Weighted clusters for the spin-1/2 Heisenberg model on the doubled CdSO₄ net, J = (1, 1, 1)

Spins 1/2 sit on the infinite doubled CdSO₄ net (two copies, or layers, joined site by site). Its 3D cell has four sites (A1 to A4), and A1(1,0,0) is A1 shifted by (1,0,0) cells. Each cell's ten bonds form three symmetry classes:
class 1, J₁ = 1: A1–A1(1,0,0), A2–A2(0,1,0), A3–A3(0,1,0), A4–A4(1,0,0) (in a layer, making chains)
class 2, J₂ = 1: A1–A2, A1–A2(0,0,1), A3–A4, A3–A4(0,0,−1) (in a layer, making chains)
class 3, J₃ = 1: A1–A4, A2–A3 (rungs, making dimers)
H = Σ J Sᵢ·Sⱼ counts each bond once, with ħ = 1. Bound the ground-state energy per site, e.

Bounds are rounded outwards (lower ones down, upper ones up), and a tiny safety margin can shift even round values. Unless stated otherwise, gaps and percentages come from the printed numbers.

Let c₁, c₂, c₃ be the means of ⟨S·S⟩ over each class. Then e = c₁ + c₂ + 0.5 c₃. Adding angular momenta shows 2c₁ + 2c₂ + c₃ ≥ −7/4 on a five-arm star (A1, A2, A4, A1(1,0,0), A1(−1,0,0), A2(0,0,1)). Multiplying by 0.5 gives e ≥ −0.8750.

Any state bounds e from above. These repeat a unit along the given cell vectors, perhaps with commuting or disjoint gates on top, so that interval arithmetic can evaluate them on the infinite lattice.
optimized unit | repeated by | e ≤
eight unentangled spins | (1,1,0) (1,−1,0) (0,0,1) | −0.625 + 10⁻⁶
eight spins with 20 commuting gates exp(−iθSᶻSᶻ), one a bond, in local axes | (1,1,0) (1,−1,0) (0,0,1) | −0.7617
one 16-site cluster | (2,0,0) (0,2,0) (0,0,1) | −0.7181
one 16-site cluster joined by four 4-site gates | (2,0,0) (1,1,1) (0,2,0) | −0.7603

For Anderson's cluster bound, spread one cell's total couplings, 4 for c₁, 4 for c₂ and 2 for c₃, over the matching terms in a cluster, to make an operator W. Averaged over its symmetry copies, ⟨W⟩ = 4e in the ground state, so e ≥ λ/4 for its lowest eigenvalue λ. The weights can be tuned, and other terms added with weights that cancel over equivalent places, since neither changes that average. These are six of 50 clusters tried with tuned weights, each the best trade-off of bound and simplicity in its size range, except IV, picked as a weaker contrast:
I, A1 with its five neighbours: A1, A4, A1(1,0,0), A1(−1,0,0), A2, A2(0,0,1)
II, A1 with its five neighbours and two further sites: A1, A4, A1(1,0,0), A1(−1,0,0), A2, A2(0,0,1), A1(0,0,1), A1(0,0,−1)
III, a class-1 bond with its eight neighbours and one further site: A1, A1(1,0,0), A4, A4(1,0,0), A1(−1,0,0), A2, A2(0,0,1), A1(2,0,0), A2(1,0,0), A2(1,0,1), A4(−1,0,0)
IV, a hexagon with six of its 18 neighbours: A1, A2, A1(0,0,−1), A1(1,0,−1), A2(1,0,0), A1(1,0,0), A3, A3(1,0,0), A4, A4(1,0,0), A4(0,0,−1), A4(1,0,−1)
V, A1 with its five neighbours and seven further sites: A1, A1(−1,0,0), A1(1,0,0), A2, A2(0,0,1), A4, A4(−1,0,0), A4(1,0,0), A3, A3(0,0,1), A1(−2,0,0), A2(−1,0,0), A2(−1,0,1)
VI, A1 with its five neighbours and ten further sites: A1, A4, A1(1,0,0), A1(−1,0,0), A2, A2(0,0,1), A3, A3(0,0,1), A4(1,0,0), A4(−1,0,0), A1(2,0,0), A1(−2,0,0), A2(1,0,0), A2(−1,0,0), A2(1,0,1), A2(−1,0,1)

The table has certified lower bounds on e, with the number of free weights in brackets. The gap is from a row's best bound to the best trial state's energy, relative to that energy's magnitude, 0.7617.
cluster | sites | bonds by class | equal weights | tuned weights | added pair terms | added four-site terms | gap | seconds
I | 6 | 2+2+1 | −0.8751 | none free | none free | none free | 15% | <0.1
II | 8 | 2+4+1 | −1.0337 | −0.8751 (1) | −0.8751 (2) | none free | 15% | 0.3
III | 11 | 5+4+3 | −0.9434 | −0.8699 (7) | −0.8617 (23) | not run | 13% | 0.8
IV | 12 | 4+8+6 | −1.0373 | −1.0201 (1) | none free | none free | 34% | 0.7
V | 13 | 5+6+5 | −0.9081 | −0.8551 (9) | −0.8421 (32) | not run | 11% | 4
VI | 16 | 6+8+5 | −0.8868 | −0.8421 (6) | −0.8282 (22) | not run | 8.7% | 31
On VI, tuned weights close 36% of the gap from −0.8868 and added pair terms 11%. The 11 sites of III beat the 12 of IV by 0.1584.

Number the sites of VI from 1 to 16. Each row's terms share its weight evenly.
for | terms | equal weight | mean in a ground state of that W | tuned weight
c₁ | 1–3, 1–4 | 4/3 | −0.275 | 2.5
c₁ | 2–9, 2–10 | 4/3 | −0.403 | 0.7
c₁ | 3–11, 4–12 | 4/3 | −0.433 | 0.8
c₂ | 1–5, 1–6 | 1 | −0.340 | 1.6
c₂ | 2–7, 2–8 | 1 | −0.286 | 0.7
c₂ | 3–13, 3–15, 4–14, 4–16 | 2 | −0.344 | 1.7
c₃ | 1–2 | 0.4 | −0.249 | 1.1
c₃ | 3–9, 4–10 | 0.8 | −0.268 | 0.8
c₃ | 5–7, 6–8 | 0.8 | −0.546 | 0.1
Equal weights let c₁ be −0.433 on 3–11 but −0.275 on the equivalent 1–3. Tuning gives these two terms the weights 0.40 and 1.3, and both means become −0.333 in a mixture of the tuned W's lowest states. For total Sᶻ = 1, 2, 3, 4, 5, W's lowest levels are −3.3682, −3.3682, −3.3682, −3.1509, −2.7623, and no other sector goes below the least of them. With these rounded weights, interval Cholesky factorization proves W ≥ −3.3683, so e ≥ −0.8421.

That optimum still tells apart operators that the lattice makes equivalent. Added terms equalize the sets (a), (b) and (c) in turn, each the best of up to four tried, using seven of the 16 further free weights.
set | added terms | mean just before its turn | weight
(a) | S·S on 1–13, 1–14, 1–15, 1–16 | 0.202 | −1.84
(a) | S·S on 3–5, 3–6, 4–5, 4–6 | 0.227 | 0.6
(a) | S·S on 7–9, 7–10, 8–9, 8–10 | 0.242 | 0.69
(a) | S·S on 11–13, 11–15, 12–14, 12–16 | 0.250 | 0.55
(b) | S·S on 1–11, 1–12 | 0.181 | −0.33
(b) | S·S on 3–4 | 0.199 | 0.15
(b) | S·S on 9–10 | 0.239 | 0.18
(c) | S·S on 1–9, 1–10 | 0.210 | 0.34
(c) | S·S on 2–3, 2–4 | 0.203 | −0.39
(c) | S·S on 9–11, 10–12 | 0.233 | 0.05
The nine earlier weights are now 2.2, 1.27, 0.53, 1.79, 1.25, 0.96, 1.49, 0.44, 0.07. With this rounding, W ≥ −3.3149, so e ≥ −0.8288, a gain of 0.0133. With unrounded weights, the three steps bring 72.8%, 23.6% and 3.6% of the gain. The table's −0.8282 comes from a separate certificate, with all 22 free weights tuned to seven decimals.

The best lower bound is the table's entry for VI with added pair terms, whose certificate isn't printed. So −0.8282 ≤ e ≤ −0.7617, which is 0.1367 to 0.2032 below the unentangled state's −0.625. Quantum Monte Carlo on 1024 sites at temperature 1/40 gives an uncertified −0.7783 ± 0.0001, 75% of the way from the lower bound to the upper.
uncertified mean | optimum of cluster VI | best trial state | difference × coefficient in e
c₁ | −0.3216 | −0.3047 | 0.0169
c₂ | −0.3446 | −0.3047 | 0.0399
c₃ | −0.3238 | −0.3047 | 0.0096
The last column adds up to 0.0664, which differs from cluster VI's gap of 0.0665 owing to rounding.

Retuning cluster V, without added terms, at other values of J₂ gives these bounds, beside its uncertified means:
J₂ | e ≥ | c₁ | c₂ | c₃
0.25 | −0.6414 | −0.40 | −0.20 | −0.38
0.5 | −0.6994 | −0.39 | −0.26 | −0.36
0.75 | −0.7720 | −0.37 | −0.31 | −0.34
1.25 | −0.9463 | −0.32 | −0.38 | −0.31
1.5 | −1.0435 | −0.30 | −0.40 | −0.29
2 | −1.2512 | −0.26 | −0.43 | −0.26
Used as a trial state at another J₂, the original ground state has energy e + (c₂)(J₂ − 1), which can't be below that row's bound. Since e ≤ −0.7617, J₂ = 2 gives c₂ ≥ (−1.2512 + 0.7617)/1 ≥ −0.490 and J₂ = 0.25 gives c₂ ≤ (−0.6414 + 0.7617)/(−0.75) ≤ −0.160.